8 repelling beads joined by 10 springs

Classical beads a to h move in three dimensions. Each of the springs ab, bc, be, bh, cd, cg, de, ef, eg, gh has the energy r²/2, and each of the 28 pairs of beads adds 1/r, r being their distance. Springs can cross. Enclose the lowest energy E₀.

Bounds are rounded outwards (lower ones down, upper ones up), the best c down, and energies in other dimensions up. Gaps come from the printed bounds.

For any w > 0, 1/r ≥ m(w) − wr²/2 with m = (3/2)w^(1/3), and equality at w = 1/r³. Giving each pair a weight w leaves Σ m(w) plus a quadratic form in the positions, with the matrix Ω = L − L(w), where L is the springs' graph Laplacian and L(w) that of the weights. So Ω ⪰ 0 proves E₀ ≥ Σ m(w).

Equal weights. The degrees are 1, 4, 3, 2, 4, 1, 3, 2, and det(λ − L) = λ(λ − 1)(λ − 3)(λ − 4)(λ⁴ − 12λ³ + 45λ² − 60λ + 24). Its lowest nonzero root, 0.7134, must cover the eigenvalue 8w of L(w), so w = 0.08917 (rounded down) and E₀ ≥ 18.76.

Paths. There are 10, 12, 6 pairs at graph distances D = 1, 2, 3. Try w = c/D³. By Cauchy–Schwarz a pair's r² is at most D times the sum of r² along a shortest path, so it loads each spring there by c/D², shared equally among such paths. The loads, divided by c, are
be: 1 + (11/3)/4 + (35/12)/9 = 2.2407
ab ef: 1 + 3/4 + 3/9 = 2.0833
bc eg: 1 + (8/3)/4 + (17/12)/9 = 1.8241
bh de: 1 + (7/3)/4 + (4/3)/9 = 1.7315
cg: 1 + (5/3)/4 + (11/12)/9 = 1.5185
cd gh: 1 + (4/3)/4 + (4/3)/9 = 1.4815
Loads up to 1 keep Ω ⪰ 0, so c ≈ 0.4463. The unrounded c gives m ≈ 1.1463, 0.5731, 0.3821 and E₀ ≥ 20.63. Testing Ω directly allows c = 0.5615, for 22.27.

Free weights. E is convex in the Gram matrix of the beads, so its minimum in 7 dimensions is easy to find, and its unrounded distances give the best w, here rounded down.
pairs | D | r | w | m
ab ef | 1 | 1.330 | 0.425 | 1.12777
bc eg | 1 | 1.266 | 0.493 | 1.18497
be | 1 | 1.465 | 0.318 | 1.02384
bh de | 1 | 1.249 | 0.513 | 1.20078
cd gh | 1 | 1.150 | 0.657 | 1.30401
cg | 1 | 1.168 | 0.627 | 1.28385
ac fg | 2 | 2.410 | 0.0714 | 0.62229
ae bf | 2 | 2.646 | 0.0539 | 0.56661
ah df | 2 | 2.156 | 0.0998 | 0.69577
bd eh | 2 | 2.011 | 0.123 | 0.74598
bg ce | 2 | 1.429 | 0.342 | 1.04898
ch dg | 2 | 1.784 | 0.176 | 0.84061
ad fh | 3 | 3.104 | 0.0334 | 0.48307
af | 3 | 3.608 | 0.0212 | 0.41515
ag cf | 3 | 2.730 | 0.0491 | 0.54927
dh | 3 | 2.698 | 0.0509 | 0.55590
Ω has the diagonal 0.246, 1.732, 0.585, 0.347, 1.732, 0.246, 0.585, 0.347, and exact elimination finds only the positive pivots 0.246, 0.389, 0.266, 0.121, 0.02, 0.0007, 0.003. So E₀ ≥ 24.0189. Weights of 14 digits (<0.01 s) give 24.024881, and with the best of 150 descents in 3D,
24.024881 ≤ E₀ ≤ 24.024882.

Relative to the upper bound, the gap is 22% with equal weights, 14% with paths, 7.3% with the best c and under 0.0001% with free weights. The relaxed optimum spans 3 dimensions (numerically), with Σx² = 9.02, 3.59, 2.89 along its principal axes. The best energies found in 1D (27.9383) and in 2D (24.4017) obey the same bound.